Bounds on the spin states of a linear bridge between two t₂g⁵ ions

The cluster has eight orbitals and 14 electrons, with model parameters in eV:
- ions A and B: orbitals xz, yz and xy at ε = −7; U = 3, J = 0.5
- ligand L: orbitals x and y at ε = −8; U = 4, J = 0.8
Each atom has Σ εᵢnᵢ + U Σ nᵢ↑nᵢ↓, plus Kanamori's (U − 5J/2)nᵢnⱼ − 2J Sᵢ·Sⱼ + J(c†ᵢ↑c†ᵢ↓cⱼ↓cⱼ↑ + h.c.) for each pair of its orbitals. The hopping −t Σσ (c†ᵢσ cⱼσ + h.c.) has t = 0.9 for A(xz)–L(x), A(yz)–L(y), B(xz)–L(x) and B(yz)–L(y).

E(S) is this finite model's lowest energy with total spin S, measured from −46 eV, the rounded minimum without hopping. Which spin is lowest, and how much of the Hilbert space does a proof need?

Bounds are rounded outwards (lower ones down, upper ones up, after a tiny safety margin that can shift even round values). Unless stated otherwise, differences and percentages come from the printed numbers, and those marked ≤ are rounded up.

Write n(s) for an atom with n electrons and spin s. The atomic multiplets used below are
- A and B: 4(1) at −16.5; 4(0) at −15.5 and −14; 5(1/2) at −15; 6(0) at −12
- L: 2(1) at −14.4; 2(0) at −12.8 and −11.2; 3(1/2) at −16; 4(0) at −16

Sort the states of spin S into classes by the multiplet on each atom, merging classes that differ by a symmetry of the bond pattern. If a state's parts have lengths xₖ, then ⟨H⟩ ≥ Σ fₖxₖ² − 2Σ τₖₗxₖxₗ, where fₖ is class k's atomic energy and τₖₗ, for l < k, is the norm of the hopping between two classes. So this comparison matrix's lowest eigenvalue bounds E(S) from below. H also conserves the parity of the electron count in each of {A(xz), L(x), B(xz)}, {A(yz), L(y), B(yz)}, A(xy) and B(xy), so each parity sector can have its own matrix, and E(S) is at least the least of their bounds. Numerically a lowest state lies in (even, even, even, even) for S = 0 and (odd, odd, even, even) for S = 1. There the matrix has six classes for S = 0 and four classes for S = 1.

class | A L B | f | τ to earlier rows, S = 0 | τ to earlier rows, S = 1 | x² at the bound, S = 1 | true weight
1 | 5(1/2) 4(0) 5(1/2) | 0 | – | – | 0.734 | 0.734
2 | 6(0) 4(0) 4(1) | 1.5 | no such state | – | 0.067 | 0.067
3 | 6(0) 4(0) 4(0) | 2.5 | – | no such state | – | –
4 | 6(0) 3(1/2) 5(1/2) | 3 | 1.27 to 1, 1.27 to 3 | 1.27 to 1, 1.27 to 2 | 0.190 | 0.190
5 | 6(0) 4(0) 4(0) | 4 | 1.04 to 4 | no such state | – | –
6 | 6(0) 2(1) 6(0) | 7.6 | no such state | 1.80 to 4 | 0.009 | 0.009
7 | 6(0) 2(0) 6(0) | 9.2 | 1.80 to 4 | no such state | – | –
8 | 6(0) 2(0) 6(0) | 10.8 | 1.80 to 4 | no such state | – | –

With their entries unrounded, the matrices' lowest eigenvalues are at least −0.6912 and −0.6479. Next, keep all states below a cut in f. Alone they give an upper bound. Keeping their coupling to the rest, whose own block is replaced by floors from its comparison matrix, gives a lower bound. For S = 1 the cuts keep 9, 15, 27 and 28 of 28 states. The last row is a verified diagonalization, and the others took 0.1 s in all.

method | E(0) | E(1)
classes by charge alone | ≥ −0.592 | ≥ −0.648
classes by multiplet | ≥ −0.692 | ≥ −0.648
classes by multiplet and parity | ≥ −0.692 | ≥ −0.648
cut at 1 eV | [−0.692, 0.001] | [−0.648, 0.001]
cut at 3 eV | [−0.692, 0.001] | [−0.648, 0.001]
cut at 6 eV | [−0.592, −0.538] | [−0.648, −0.578]
cut at 10 eV | [−0.592, −0.591] | [−0.648, −0.647]
all states | [−0.5919, −0.5918] | [−0.6479, −0.6478]

For S = 1 the multiplet bound in the sector shown is tight to 10⁻⁶ eV before rounding. Finer classes needn't help: for S = 0, splitting the charge classes by multiplet lowers the bound. The ground state is a triplet, and the singlet is 55.9 to 56.1 meV higher. Given its upper bound, the rows down to classes by charge alone already exclude the other spin shown. Comparing the bounds by multiplet and parity with each other would wrongly favour S = 0.

With every hopping scaled, the bound by multiplet and parity and a numerical eigenvector give these brackets.

factor | E(0) | E(1) | width/|E(1)|
0.25 | [−0.03448, −0.03406] | [−0.03442, −0.03441] | ≤0.03%
0.5 | [−0.1464, −0.1396] | [−0.14495, −0.14494] | ≤0.01%
1.5 | [−1.697, −1.346] | [−1.48281, −1.48280] | ≤0.01%
2 | [−2.981, −2.297] | [−2.49812, −2.49811] | ≤0.01%